From DQ towards DQG, one inequality at a time: thionitrous acid (HSNO), (6e, 6o)

The model geometry is planar Cs, with these bond lengths in Å: N–S 1.87; N–O 1.16; S–H 1.35. Angles: O–N–S 116°, H–S–N 90°. Dihedral: H–S–N–O 180°. H is the Coulomb Hamiltonian of 6 electrons in the 6 natural orbitals of a ¹A′ CASSCF/cc-pVDZ solution, with 13 inner orbitals (11 a′, 2 a″) kept full. This finite model is defined by its integrals in double precision, and its lower bounds say nothing about the continuum.

Orbitals (Cs labels; main atomic weights):
1 (a′): σ(N–O); O 2p 55%, N 2p 39%
2 (a′): σ(N–S); N 2p 51%, S 3p 46%
3 (a″): π(N–O); O 2p 58%, N 2p 40%
4 (a″): π*(N–O); N 2p 56%, O 2p 40%
5 (a′): σ*(N–S); S 3p 44%, N 2p 36%
6 (a′): σ*(N–O); N 2p 38%, O 2p 29%

The determinant Φ with occupations |222000⟩ lies at −527.3249 hartree. E is H's lowest singlet eigenvalue, in millihartree (mEh) from there, and −E will be called the correlation energy. Starting from the DQ lower bound, how much does each short violated inequality of type G buy?

Energy bounds are rounded outwards (lower ones down, upper ones up). The gaps and percentages that follow come from the printed numbers.

⟨H⟩ is linear in the one- and two-electron density matrices (the moments), so its minimum under conditions that every state obeys is a lower bound, here certified in interval arithmetic. The minimizing moments are called the optimum. With annihilators a, occupations n = a†a and their total N, ⟨B†B⟩ ≥ 0 for any linear combination B of monomials aa (D), a†a† (Q) or a†a (G). The moments are spin-invariant, and obey the sum rules ⟨X(N − 6)⟩ = ⟨XS_z⟩ = 0 for X = 1 or a†a.

Full CI (95 ¹A′ functions) gives a state Ψ with the leading weights |222000⟩ 0.926, |220200⟩ 0.029, |202020⟩ 0.022, |121101⟩ 0.011, |022002⟩ 0.0040, |211110⟩ 0.0026 and occupations 1.976, 1.948, 1.924, 0.076, 0.052, 0.023. Ψ proves E ≤ −121.81 and is numerically exact, so a lower bound's gap to that is its own slack. DQ gives E ≥ −531.3, a gap of 336% of the correlation energy, and DQG gives E ≥ −127.97 (5.1%, in 0.05 s). Each step below finds a few monomials that expose a violation in the last optimum, imposes the condition on all their combinations (a small block of its matrix), and minimizes again. Progress is given as a share of the way from DQ to DQG. Moments are uncertified, and those of the DQ optimum include the occupations 1.814, 1.814, 1.813, 0.187, 0.186, 0.186.

Step 1. The optimum violates G on orbitals 1 [σ(N–O)], 3 [π(N–O)], 4 [π*(N–O)] and 6 [σ*(N–O)]. Take B₁ = a†₆↑a₁↑, B₂ = a†₄↓a₃↓ and B₃ = a†₃↑a₄↑.
rounded mean of | Ψ | DQ
B₁†B₁ = n₁↑(1−n₆↑) = n₁↑ − n₁↑n₆↑ | 0.987 | 0.907
B₂†B₂ = n₃↓(1−n₄↓) = n₃↓ − n₃↓n₄↓ | 0.961 | 0.907
B₃†B₃ = (1−n₃↑)n₄↑ = n₄↑ − n₃↑n₄↑ | 0.037 | 0.093
B₁†B₂ = a†₁↑a₆↑a†₄↓a₃↓ = −a†₁↑a†₄↓a₆↑a₃↓ | −0.010 | 0.000
B₁†B₃ = a†₁↑a₆↑a†₃↑a₄↑ = −a†₁↑a†₃↑a₆↑a₄↑ | 0.042 | 0.285
B₂†B₃ = a†₃↓a₄↓a†₃↑a₄↑ = a†₃↑a†₃↓a₄↓a₄↑ | −0.170 | −0.327
For B = B₁ − B₂ − 3B₃, the last column gives ⟨B†B⟩ = 0.907 + 0.907 + 9×0.093 − 2×0.000 − 6×0.285 − 6×0.327 = −1.021, against 1.029 in Ψ. Then E ≥ −497.4, up by 33.9, and 8.4% of the way.

Step 2. The optimum violates G on orbitals 1 [σ(N–O)], 2 [σ(N–S)], 3 [π(N–O)], 4 [π*(N–O)], 5 [σ*(N–S)] and 6 [σ*(N–O)]. Take B₁ = a†₄↓a₃↓, B₂ = a†₂↑a₅↑ and B₃ = a†₁↑a₆↑.
rounded mean of | Ψ | after step 1
B₁†B₁ = n₃↓(1−n₄↓) = n₃↓ − n₃↓n₄↓ | 0.961 | 0.883
B₂†B₂ = (1−n₂↑)n₅↑ = n₅↑ − n₂↑n₅↑ | 0.025 | 0.099
B₃†B₃ = (1−n₁↑)n₆↑ = n₆↑ − n₁↑n₆↑ | 0.011 | 0.083
B₁†B₂ = a†₃↓a₄↓a†₂↑a₅↑ = −a†₂↑a†₃↓a₅↑a₄↓ | −0.030 | −0.335
B₁†B₃ = a†₃↓a₄↓a†₁↑a₆↑ = −a†₁↑a†₃↓a₆↑a₄↓ | 0.061 | 0.303
B₂†B₃ = a†₅↑a₂↑a†₁↑a₆↑ = −a†₁↑a†₅↑a₆↑a₂↑ | −0.007 | 0.005
For B = B₁ + B₂ − B₃, the last column gives ⟨B†B⟩ = 0.883 + 0.099 + 0.083 − 2×0.335 − 2×0.303 − 2×0.005 = −0.221, against 0.829 in Ψ. Then E ≥ −464.4, up by 33.0, and 17% of the way.

Step 3. The optimum violates G on orbitals 2 [σ(N–S)], 3 [π(N–O)], 4 [π*(N–O)] and 5 [σ*(N–S)]. Take B₁ = a†₄↑a₃↑, B₂ = a†₃↓a₄↓ and B₃ = a†₂↑a₅↑.
rounded mean of | Ψ | after step 2
B₁†B₁ = n₃↑(1−n₄↑) = n₃↑ − n₃↑n₄↑ | 0.961 | 0.867
B₂†B₂ = (1−n₃↓)n₄↓ = n₄↓ − n₃↓n₄↓ | 0.037 | 0.133
B₃†B₃ = (1−n₂↑)n₅↑ = n₅↑ − n₂↑n₅↑ | 0.025 | 0.101
B₁†B₂ = a†₃↑a₄↑a†₃↓a₄↓ = a†₃↑a†₃↓a₄↓a₄↑ | −0.170 | −0.243
B₁†B₃ = a†₃↑a₄↑a†₂↑a₅↑ = −a†₂↑a†₃↑a₅↑a₄↑ | −0.011 | −0.249
B₂†B₃ = a†₄↓a₃↓a†₂↑a₅↑ = −a†₂↑a†₄↓a₅↑a₃↓ | 0.005 | −0.106
For B = B₁ + 2B₂ + 2B₃, the last column gives ⟨B†B⟩ = 0.867 + 4×0.133 + 4×0.101 − 4×0.243 − 4×0.249 − 8×0.106 = −1.013, against 0.525 in Ψ. Then E ≥ −450.4, up by 14.0, and 20% of the way.

Step 4. The optimum violates G on orbitals 1 [σ(N–O)], 2 [σ(N–S)], 3 [π(N–O)], 4 [π*(N–O)], 5 [σ*(N–S)] and 6 [σ*(N–O)]. Take B₁ = a†₆↑a₁↑, B₂ = a†₃↑a₄↑ and B₃ = a†₂↑a₅↑.
rounded mean of | Ψ | after step 3
B₁†B₁ = n₁↑(1−n₆↑) = n₁↑ − n₁↑n₆↑ | 0.987 | 0.917
B₂†B₂ = (1−n₃↑)n₄↑ = n₄↑ − n₃↑n₄↑ | 0.037 | 0.113
B₃†B₃ = (1−n₂↑)n₅↑ = n₅↑ − n₂↑n₅↑ | 0.025 | 0.092
B₁†B₂ = a†₁↑a₆↑a†₃↑a₄↑ = −a†₁↑a†₃↑a₆↑a₄↑ | 0.042 | 0.239
B₁†B₃ = a†₁↑a₆↑a†₂↑a₅↑ = −a†₁↑a†₂↑a₆↑a₅↑ | 0.012 | 0.272
B₂†B₃ = a†₄↑a₃↑a†₂↑a₅↑ = −a†₂↑a†₄↑a₅↑a₃↑ | 0.011 | −0.045
For B = B₁ − 2B₂ − 2B₃, the last column gives ⟨B†B⟩ = 0.917 + 4×0.113 + 4×0.092 − 4×0.239 − 4×0.272 − 8×0.045 = −0.667, against 1.107 in Ψ. Then E ≥ −444.3, up by 6.1, and 22% of the way.

Step 5. The optimum violates G on orbitals 1 [σ(N–O)], 2 [σ(N–S)], 3 [π(N–O)], 4 [π*(N–O)], 5 [σ*(N–S)] and 6 [σ*(N–O)]. Take B₁ = a†₅↓a₂↓, B₂ = a†₃↓a₄↓ and B₃ = a†₁↑a₆↑.
rounded mean of | Ψ | after step 4
B₁†B₁ = n₂↓(1−n₅↓) = n₂↓ − n₂↓n₅↓ | 0.973 | 0.900
B₂†B₂ = (1−n₃↓)n₄↓ = n₄↓ − n₃↓n₄↓ | 0.037 | 0.107
B₃†B₃ = (1−n₁↑)n₆↑ = n₆↑ − n₁↑n₆↑ | 0.011 | 0.073
B₁†B₂ = a†₂↓a₅↓a†₃↓a₄↓ = −a†₂↓a†₃↓a₅↓a₄↓ | −0.011 | −0.235
B₁†B₃ = a†₂↓a₅↓a†₁↑a₆↑ = −a†₁↑a†₂↓a₆↑a₅↓ | 0.023 | 0.253
B₂†B₃ = a†₄↓a₃↓a†₁↑a₆↑ = −a†₁↑a†₄↓a₆↑a₃↓ | −0.010 | 0.024
For B = B₁ + 2B₂ − 2B₃, the last column gives ⟨B†B⟩ = 0.900 + 4×0.107 + 4×0.073 − 4×0.235 − 4×0.253 − 8×0.024 = −0.524, against 1.109 in Ψ. Then E ≥ −435.6, up by 8.7, and 24% of the way.

Step 6. The optimum violates G on orbitals 1 [σ(N–O)], 3 [π(N–O)], 4 [π*(N–O)] and 6 [σ*(N–O)]. Take B₁ = a†₆↓a₁↓, B₂ = a†₄↓a₃↓ and B₃ = a†₁↑a₆↑.
rounded mean of | Ψ | after step 5
B₁†B₁ = n₁↓(1−n₆↓) = n₁↓ − n₁↓n₆↓ | 0.987 | 0.930
B₂†B₂ = n₃↓(1−n₄↓) = n₃↓ − n₃↓n₄↓ | 0.961 | 0.892
B₃†B₃ = (1−n₁↑)n₆↑ = n₆↑ − n₁↑n₆↑ | 0.011 | 0.070
B₁†B₂ = a†₁↓a₆↓a†₄↓a₃↓ = −a†₁↓a†₄↓a₆↓a₃↓ | −0.015 | 0.008
B₁†B₃ = a†₁↓a₆↓a†₁↑a₆↑ = a†₁↑a†₁↓a₆↓a₆↑ | −0.066 | −0.276
B₂†B₃ = a†₃↓a₄↓a†₁↑a₆↑ = −a†₁↑a†₃↓a₆↑a₄↓ | 0.061 | 0.219
For B = B₁ − B₂ + 3B₃, the last column gives ⟨B†B⟩ = 0.930 + 0.892 + 9×0.070 − 2×0.008 − 6×0.276 − 6×0.219 = −0.534, against 1.315 in Ψ. Then E ≥ −416.7, up by 18.9, and 28% of the way.

Step 7. The optimum violates G on orbitals 1 [σ(N–O)], 2 [σ(N–S)], 5 [σ*(N–S)] and 6 [σ*(N–O)]. Take B₁ = a†₂↑a₁↑ and B₂ = a†₅↓a₆↓.
rounded mean of | Ψ | after step 6
B₁†B₁ = n₁↑(1−n₂↑) = n₁↑ − n₁↑n₂↑ | 0.025 | 0.044
B₂†B₂ = (1−n₅↓)n₆↓ = n₆↓ − n₅↓n₆↓ | 0.011 | −0.002
B₁†B₂ = a†₁↑a₂↑a†₅↓a₆↓ = a†₁↑a†₅↓a₆↓a₂↑ | 0.003 | 0.060
The last column's −0.002 for B₂ is already impossible, and the cross term makes it worse. For B = B₁ − B₂, ⟨B†B⟩ = 0.044 − 0.002 − 2×0.060 = −0.078, against 0.030 in Ψ. Then E ≥ −413.4, up by 3.3, and 29% of the way.

Step 8. The optimum violates G on orbitals 1 [σ(N–O)], 3 [π(N–O)], 4 [π*(N–O)] and 5 [σ*(N–S)]. Take B₁ = a†₅↓a₄↓ and B₂ = a†₁↑a₃↑.
rounded mean of | Ψ | after step 7
B₁†B₁ = n₄↓(1−n₅↓) = n₄↓ − n₄↓n₅↓ | 0.037 | 0.040
B₂†B₂ = (1−n₁↑)n₃↑ = n₃↑ − n₁↑n₃↑ | 0.010 | 0.000
B₁†B₂ = a†₄↓a₅↓a†₁↑a₃↑ = a†₁↑a†₄↓a₅↓a₃↑ | −0.001 | −0.037
In the last column B₂ has a mean square of about zero, which by Cauchy–Schwarz leaves no room for such a cross term. For B = B₁ + B₂, ⟨B†B⟩ = 0.040 + 0.000 − 2×0.037 = −0.034, against 0.045 in Ψ. Then E ≥ −412.6, up by 0.8, and 29% of the way.

Step 9. The optimum violates G on orbitals 1 [σ(N–O)], 2 [σ(N–S)], 5 [σ*(N–S)] and 6 [σ*(N–O)]. Take B₁ = a†₅↑a₂↑, B₂ = a†₂↓a₅↓ and B₃ = a†₁↑a₆↑.
rounded mean of | Ψ | after step 8
B₁†B₁ = n₂↑(1−n₅↑) = n₂↑ − n₂↑n₅↑ | 0.973 | 0.904
B₂†B₂ = (1−n₂↓)n₅↓ = n₅↓ − n₂↓n₅↓ | 0.025 | 0.096
B₃†B₃ = (1−n₁↑)n₆↑ = n₆↑ − n₁↑n₆↑ | 0.011 | 0.073
B₁†B₂ = a†₂↑a₅↑a†₂↓a₅↓ = a†₂↑a†₂↓a₅↓a₅↑ | −0.150 | −0.245
B₁†B₃ = a†₂↑a₅↑a†₁↑a₆↑ = −a†₁↑a†₂↑a₆↑a₅↑ | 0.012 | 0.224
B₂†B₃ = a†₅↓a₂↓a†₁↑a₆↑ = −a†₁↑a†₅↓a₆↑a₂↓ | −0.004 | 0.000
For B = B₁ + 2B₂ − 2B₃, the last column gives ⟨B†B⟩ = 0.904 + 4×0.096 + 4×0.073 − 4×0.245 − 4×0.224 − 8×0.000 = −0.296, against 0.501 in Ψ. Then E ≥ −409.8, up by 2.8, and 30% of the way.

Step 10. The optimum violates G on orbitals 2 [σ(N–S)], 3 [π(N–O)], 4 [π*(N–O)] and 5 [σ*(N–S)]. Take B₁ = a†₄↓a₃↓, B₂ = a†₃↑a₄↑ and B₃ = a†₂↑a₅↑.
rounded mean of | Ψ | after step 9
B₁†B₁ = n₃↓(1−n₄↓) = n₃↓ − n₃↓n₄↓ | 0.961 | 0.889
B₂†B₂ = (1−n₃↑)n₄↑ = n₄↑ − n₃↑n₄↑ | 0.037 | 0.111
B₃†B₃ = (1−n₂↑)n₅↑ = n₅↑ − n₂↑n₅↑ | 0.025 | 0.092
B₁†B₂ = a†₃↓a₄↓a†₃↑a₄↑ = a†₃↑a†₃↓a₄↓a₄↑ | −0.170 | −0.241
B₁†B₃ = a†₃↓a₄↓a†₂↑a₅↑ = −a†₂↑a†₃↓a₅↑a₄↓ | −0.030 | −0.230
B₂†B₃ = a†₄↑a₃↑a†₂↑a₅↑ = −a†₂↑a†₄↑a₅↑a₃↑ | 0.011 | −0.014
For B = B₁ + 2B₂ + 2B₃, the last column gives ⟨B†B⟩ = 0.889 + 4×0.111 + 4×0.092 − 4×0.241 − 4×0.230 − 8×0.014 = −0.295, against 0.497 in Ψ. Then E ≥ −408.1, up by 1.7, and 31% of the way.

Some later steps, taken in the same way:
step | type | the block's lowest eigenvalue | E ≥ | of the way | gap over −E
15 | G | −0.021 | −396.8 | 33% | 226%
20 | G | −0.0092 | −390.8 | 35% | 221%
30 | G | −0.0052 | −388.4 | 35% | 219%
40 | G | −0.00096 | −388.1 | 36% | 219%

At step 10, withdrawing the block of step 1, 2, 3, 4, 5, 6, 7, 8, 9 or 10 would cost 11.8, 5.1, 4.3, 0.9, 22.4, 22.0, under 0.1, 0.8, 4.1 or 1.7 mEh. After step 40, the whole matrix still has an eigenvalue of −0.68 in G.